Is there a complete gap above band 1 of a rectangular lattice with plane group pm?

An atom in the infinite continuum has H = −∇² + V with

V = −0.6 cos y − sin y − cos x − cos x cos y.

The coordinates are the phases bᵢ·r of the cell's reciprocal basis, so ∇² = ∂x² + 0.75∂y², with energies in units of ħ²b₁²/2m. Reciprocal vectors G = (h, j) have integer entries, and |G|² = h² + 0.75j². Bound Δ = min E₂(k) − max E₁(k), over the whole Brillouin zone of the primitive cell.

Bounds are rounded outwards (lower ones down, upper ones up), and squared distances are rounded up. Percentages and bounds on Δ come from the printed numbers, unless marked “before rounding” or “by slope”.

Term by term V ≥ −(0.6×1 + 1×1 + 1×1 + 1×1) = −3.6, and subdividing the cell proves V ≥ v = −2.89. Treated as separate oscillators (uncertified), the wells give Δ ≈ 1.7.

well at (in units of π) | per primitive cell | V | curvatures κ | quanta √(2κ) | lowest level
(0, 0.18) | 1 | −2.89 | 1.42, 1.85 | 1.69, 1.92 | −1.09

Symmetry and time reversal leave 1/4 of the zone, a quadrilateral with corners Γ = (0, 0), Y = (0, 1/2), X = (1/2, 0) and S = (1/2, 1/2), where |k|² ≤ 7/16. Plane waves up to a cutoff give upper bounds. On the rest H(k) ≥ d(G) = (|G| − |k|max)² − 2.89. If every d exceeds 0.2, subtracting Σ V|G⟩⟨G|V/(d − 0.2) over them (Schur) gives a lower matrix, whose levels below 0.2 are lower bounds at every k. Where a coarse search puts the edges, the two matrices give:

G² up to | waves | least d | E₁ at S | E₂ at Y
3 | 11 | (√4 − 0.661)² − 2.89 ≈ −1.1 | ≤ −1.08, no lower bound | ≤ 0.14, no lower bound
6.75 | 23 | (√7 − 0.661)² − 2.89 ≈ 1.0 | [−1.37, −1.23] | [−0.11, 0.02]
13 | 51 | (√15.75 − 0.661)² − 2.89 ≈ 8.1 | [−1.25815, −1.25803] | [−0.00624, −0.00615]

With 51 waves, the symmetry points and corners show that Δ ≤ 1.26 = 1.26:

k | levels for V = 0 | E₁ | E₂
Γ | 0, 3/4 (×2) | [−1.28, −1.27] | [0.06, 0.07]
Y | 3/16 (×2) | [−1.28, −1.27] | [−0.01, 0.00]
X | 1/4 (×2) | [−1.27, −1.26] | [0.03, 0.04]
S | 7/16 (×4) | [−1.26, −1.25] | [0.04, 0.05]

In between, use that H(k) − |k|² is affine in k. Cut the domain into six cells and freeze the lowest state of each centre. Its energy is at least E₁ and convex in k, so the corners prove E₁ ≤ −1.20:

corners | top Ritz value there
Γ, Y, (1/4, 1/4) | −1.22, −1.21, −1.24
Γ, (1/4, 0), (1/4, 1/4) | −1.24, −1.25, −1.23
(1/4, 0), X, (1/4, 1/4) | −1.25, −1.22, −1.23
(1/4, 1/4), Y, (1/4, 1/2) | −1.23, −1.23, −1.25
(1/4, 1/4), (1/4, 1/2), S | −1.23, −1.25, −1.22
(1/4, 1/4), X, S | −1.23, −1.20, −1.20

For E₂, cut the domain afresh, and in each cell add to the lower matrix a large multiple of the projector on the centre's lowest state. That has rank one, so the least eigenvalue μ is still at most E₂. For any point c, μ − |k − c|² is concave in k, so its least value at the corners bounds the whole cell. With rounded entries this gives E₂ ≥ −0.06:

corners | μ there | c | squared distance to c | least difference
Γ, (0, 1/4), (1/4, 1/4) | 0.04, 0.02, 0.02 | (0.12, 0.18) | 0.04, 0.02, 0.03 | −0.01
Γ, X, (1/4, 1/4) | 0.05, −0.03, 0.01 | (0.33, 0) | 0.11, 0.03, 0.06 | −0.06
(0, 1/4), Y, (1/4, 1/4) | 0.02, −0.03, 0.02 | (0.07, 0.43) | 0.03, 0.01, 0.06 | −0.04
(1/4, 1/4), Y, (1/4, 1/2) | 0.01, −0.02, 0.00 | (0.09, 0.41) | 0.05, 0.02, 0.04 | −0.04
(1/4, 1/4), (1/4, 1/2), S | 0.01, 0.00, 0.01 | (0.36, 0.4) | 0.03, 0.02, 0.03 | −0.02
(1/4, 1/4), X, S | 0.03, 0.02, −0.01 | (0.5, 0.29) | 0.07, 0.07, 0.04 | −0.05

Conversely, E₁ ≥ −1.25815 at S and E₂ ≤ −0.00615 at Y, so Δ ≤ 1.25200. The slack is the distance to that, as a share of its size. Now bisect the worst cell repeatedly, each half keeping its parent's bound if that is better. Here the corner values and distances aren't rounded. For comparison, the last column uses only that √(E + 2.89) has slope at most 1 in k, with at least as many cells.

cells | max E₁ ≤ | min E₂ ≥ | Δ ≥ | slack | time | Δ ≥, by slope
2 + 2 | −1.12 | −0.16 | 0.96 | 23% | 15 ms | −0.89
6 + 6 | −1.20 | −0.06 | 1.14 | 8.9% | 60 ms | −0.10
24 + 24 | −1.2499 | −0.0066 | 1.2433 | 0.69% | 0.2 s | 0.57
100 + 100 | −1.25763 | −0.00624 | 1.25139 | 0.049% | 1.0 s | 0.94
400 + 100 | −1.25803 | −0.00624 | 1.25179 | 0.017% | 2.2 s | 1.11

So 1.25179 ≤ Δ ≤ 1.25200, and the gap is complete. Before rounding, the cutoff's uncertainty in the two levels behind the upper bound makes up nearly all of this interval. Discarding the cells whose bounds rule them out puts the minimum within 0.042 of Y, up to symmetry. The oscillator estimate is about 1.4 times the gap.

The same proof at other depths gives:

V scaled by | max E₁ | min E₂ | Δ
0.25 | [0.09, 0.10] | [0.28, 0.29] | [0.18, 0.20]
0.5 | [−0.32, −0.31] | [0.29, 0.30] | [0.60, 0.62]
0.75 | [−0.78, −0.76] | [0.19, 0.20] | [0.95, 0.98]
1 | [−1.25815, −1.25803] | [−0.00624, −0.00615] | [1.25179, 1.25200]